Bounds on the magnetization curve of the mixed-spin (1/2, 3/2) Heisenberg antiferromagnet on the dice lattice

Spins 1/2 (A sites) and 3/2 (B sites) sit on the infinite dice lattice (the dual of the tiling 3.6.3.6). Its 2D cell has three sites (A, B1, B2), and B1(1,0) is B1 shifted by (1,0) cells. Each cell's six bonds are equivalent, with J = 1: A–B1, A–B1(1,0), A–B1(0,1), A–B2, A–B2(−1,0), A–B2(0,−1).
H = Σ J Sᵢ·Sⱼ − h Σ Sᶻᵢ counts each bond once, with ħ = 1. Bound the ground-state energy per site e at every h ≥ 0, and the field h* at which all spins become polarized.

Decimal bounds and ranges are rounded outwards (lower ends down, upper ends up). Gaps come from the rounded bounds.

Let c be the mean of ⟨S·S⟩ over the bonds, and m that of ⟨Sᶻ⟩, which by site letter is m = (1/3)m(A) + (2/3)m(B). Then e = 2c − hm. A piece with total spin T has Tᶻ ≤ T, so any rising line under its levels, plotted against T, is an operator inequality in Tᶻ. Averaged over the piece's symmetry copies, it holds for these means in any state. S₁, S₂, … are a piece's spins as listed, and a sum of spins shares its letter with its quantum number.

The bond A–B1 has levels −5/4, 3/4 at T = 1, 2, so c ≥ max[−5/4, 2m(A) + 2m(B) − 13/4].
(a) On the six-arm star {A, B1, B2, B1(1,0), B1(0,1), B2(−1,0), B2(0,−1)}, K = S₂+…+S₇ and T = S₁+K give S₁·K = (1/2)T(T+1) − (1/2)K(K+1) − 3/8. Its lowest level for each T is −1, −3/2, −2, −5/2, −3, −7/2, −4, −9/2, −5, 9/2 at T = 1/2, 3/2, 5/2, 7/2, 9/2, 11/2, 13/2, 15/2, 17/2, 19/2, and Tᶻ averages to m(A) + 6m(B). So
  6c ≥ max[−5, (19/2)m(A) + 57m(B) − 343/4].
(b) On the square {A, A(1,0), B2, B1(1,0)} (opposite corners first), K = S₁+S₂, L = S₃+S₄ and T = K+L give K·L = (1/2)T(T+1) − (1/2)L(L+1) − (1/2)K(K+1). Its lowest level for each T is −2, −3, −4, −1, 3 at T = 0, 1, 2, 3, 4, and Tᶻ averages to 2m(A) + 2m(B). So
  4c ≥ max[−4, 6m(A) + 6m(B) − 10, 8m(A) + 8m(B) − 13].

Minimizing e under these, with c ≤ 3/4, |m(A)| ≤ 1/2 and |m(B)| ≤ 3/2, gives a broken line:
h | optimal c | optimal m(A), m(B) | e ≥
0 to 855/94 | −5/6 | −11/30, 133/90 | −5/3 − (233/270)h
855/94 to 57/5 | −1/4 | 1/38, 28/19 | −1/2 − (113/114)h
above 57/5 | 3/4 | 1/2, 3/2 | 3/2 − (7/6)h
As e is concave in h, and its slope is at least −7/6, only the corners need proof, each by a positive combination of the inequalities:
  h = 0: e = 2c ≥ −5/3
  h = 855/94: e = (3/94)(12c − 19m(A) − 114m(B)) + (38/47)(2c − 3m(A) − 3m(B)) ≥ −1029/188 − 190/47 = −1789/188
  h = 57/5: e = (38/25)(c − 2m(A) − 2m(B)) + (1/25)(12c − 19m(A) − 114m(B)) ≥ −247/50 − 343/50 = −59/5

Trial states give upper bounds. In the cone state the spins have azimuth 0° at A, 180° at B1, 180° at B2 in every cell, and one polar angle θ. So e ≤ −(3/2) sin²θ + (3/2) cos²θ − (7/6)h cos θ, which is least at cos θ = (7/36)h, up to 1.
State 1 has A down and the rest up: c = −3/4 and m = 5/6, so e ≤ −3/2 − (5/6)h.
State 2 has all spins up: c = 3/4 and m = 7/6, so e ≤ 3/2 − (7/6)h.

The pieces are added one at a time below. Gaps are relative to 1.500, the size of the trial energy at h = 0. The last column is what the inequalities allow once e is at most the trial energy, before that is rounded.
h | e ≥ from bonds | with (a) | with (b) | e ≤ | gap | m over its saturated value
0 | −2.500 | −1.667 | −1.667 | −1.500 (state 1) | 11% | ≤ 0.76
2 | −4.167 | −3.445 | −3.393 | −3.166 (state 1) | 15% | 0.64 to 0.77
4 | −5.834 | −5.223 | −5.119 | −4.833 (state 1) | 19% | 0.67 to 0.79
6 | −7.500 | −7.000 | −6.845 | −6.500 (state 1) | 23% | 0.69 to 0.84
8 | −9.167 | −8.778 | −8.571 | −8.166 (state 1) | 27% | 0.69 to 0.92
10 | −10.834 | −10.556 | −10.413 | −10.166 (state 2) | 16% | 0.72 to 1.00

Above h = 57/5 the lower bound equals the polarized state's energy, so h* ≤ 57/5. The cone is lower than that state up to h = 36/7. Small tilts εu, with u = 6, −1, −1 on A, B1, B2, do better. As Σ(uᵢ − uⱼ)² is 294, they change a cell's energy by ε²/2 times hΣSᵢuᵢ² − ΣJSᵢSⱼ(uᵢ − uⱼ)² = 21h − 441/2, which is negative for h < 21/2. So 10.500 ≤ h* ≤ 11.400.